Lower bounds from smaller clusters, for charges (−1, +4, −1, −1, −1) of masses (3, 2, 1, 1, 1)

Five point charges move in continuous three-dimensional space, with H = Σ pᵢ²/2mᵢ + Σᵢ<ⱼ qᵢqⱼ/rᵢⱼ and ħ = 1. Particles 1 to 5 have charges −1, +4, −1, −1, −1 and masses 3, 2, 1, 1, 1. E is the bottom of the spectrum, at zero total momentum. No exclusion principle is imposed, as if identical particles were bosons or all had different internal states. Labels such as 12 name groups of particles. Bound E by splitting H.

Bounds are rounded outwards (lower ones down, upper ones up). Gaps, and percentages of them, come from the printed numbers.

If H is split into pieces, E is at least the sum of their ground energies. An attraction −g/r with kinetic energy νk²/2, where the momentum k is conjugate to the separation, has the ground energy −g²/(2ν). An isolated pair has ν = 1/mᵢ + 1/mⱼ:
attracting pairs | g | ν | energy alone
12 | 4 | 5/6 | −9.6
23, 24, 25 | 4 | 1.5 | −16/3

Drop the repulsions (13, 14, 15, 34, 35, 45) and divide each particle's kinetic energy equally among its attractions. Rounded down, the pairs get ν₁₂ = 11/24; ν₂₃ = ν₂₄ = ν₂₅ = 1.125, so E ≥ −½[16/(11/24) + 3 × 16/1.125] ≥ −38.788. Better, particle 2 gives all to 12. Then ν₁₂ = 5/6; ν₂₃ = ν₂₄ = ν₂₅ = 1, and E ≥ −½[16/(5/6) + 3 × 16/1] = −33.600.

At zero total momentum p₁ can be eliminated, and any combination Σcₙpₙ with cⱼ − cᵢ = 1 (and c₁ = 0) is conjugate to the separation of i and j. A semidefinite program picks
k₁₂ = p₂ + 0.626p₃ + 0.626p₄ + 0.626p₅, ν₁₂ = 0.771
k₂₃ = −0.124p₂ + 0.876p₃ + 0.013p₄ + 0.013p₅, ν₂₃ = 1.34
k₂₄ = −0.124p₂ + 0.013p₃ + 0.876p₄ + 0.013p₅, ν₂₄ = 1.34
k₂₅ = −0.124p₂ + 0.013p₃ + 0.013p₄ + 0.876p₅, ν₂₅ = 1.34
To three decimals, Σνk² is 0.833p₂² + 1.331p₃² + 1.331p₄² + 1.331p₅² + 0.666p₂·p₃ + 0.666p₂·p₄ + 0.666p₂·p₅ + 0.666p₃·p₄ + 0.666p₃·p₅ + 0.666p₄·p₅, and twice the kinetic energy is 0.833p₂² + 1.333p₃² + 1.333p₄² + 1.333p₅² + 0.667p₂·p₃ + 0.667p₂·p₄ + 0.667p₂·p₅ + 0.667p₃·p₄ + 0.667p₃·p₅ + 0.667p₄·p₅. Unrounded, the latter minus the former is positive semidefinite. So E ≥ −½[16/0.771 + 3 × 16/1.34] ≥ −28.287.

A triple can also keep part of a repulsion. Each takes a positive part of the kinetic form, which fixes its three ν (rounded here, with their shares of the isolated values; the rest of each is spent in triples that lack that pair). Its energy is at least inf (hφ)/φ for its Hamiltonian h and any φ > 0 (Barta). Here log φ is a polynomial of 255 terms in compactified distances, and Bernstein expansions verify the infimum. With optimized shares:
123 (and likewise 124, 125): potential −(4/3)/r₁₂ − 1.44/r₂₃ + 1/r₁₃, with ν₁₂ = 0.2730 (33%), ν₂₃ = 0.4517 (30%), ν₁₃ = 0.2668 (20%). Its pair 12 alone would have −3.256, and the triple is above −3.7184.
234 (and likewise 235, 245): potential −1.28/r₂₃ − 1.28/r₂₄ + 1/r₃₄, with ν₂₃ = 0.4909 (33%), ν₂₄ = 0.4909 (33%), ν₃₄ = 0.5331 (27%). Its pair 23 alone would have −1.669, and the triple is above −2.0152.
So E ≥ −3 × 3.7184 − 3 × 2.0152 ≥ −17.201.

From above, 300 correlated Gaussians give E ≤ −16.728, in ball arithmetic. Relative to that energy:
pieces | E ≥ | gap | seconds
pairs, equal shares | −38.788 | 132% | –
pairs, tuned shares | −33.600 | 101% | –
pairs, mixed momenta | −28.287 | 69% | 0.02
triples | −17.201 | 2.8% | 37
Thus −17.201 ≤ E ≤ −16.728, from the row for triples. Triples close 96% of the gap that pairs leave.

The rest is uncertified. The triples' own trial energies add up to −17.142, so up to about 12% of their gap comes from bounding them, and the rest from the splitting. With the repulsions dropped, the best triples would give about −28.0. In the Gaussian state the repulsion is 5.07 (13, 14, 15) and 3.42 (34, 35, 45), or 73% of the pairs' gap of 11.559. Each triple's mean in that state exceeds its bound. The last column is the loss, relative to |E|, of the best splitting without that triple and its copies.
triple | mean | excess, over all copies | loss without it
123 (×3) | −3.6314 | 0.2610 | 35%
234 (×3) | −1.9449 | 0.2109 | 24%

The relaxations' optimal ⟨1/r⟩, beside the Gaussian state's:
pairs | coupling | pairs' optimum | triples' optimum | Gaussians
12 | −4 | 5.19 | 4.6 | 4.68
13, 14, 15 | +1 | dropped | 1.6 | 1.69
23, 24, 25 | −4 | 2.99 | 2.0 | 1.93
34, 35, 45 | +1 | dropped | 1.0 | 1.14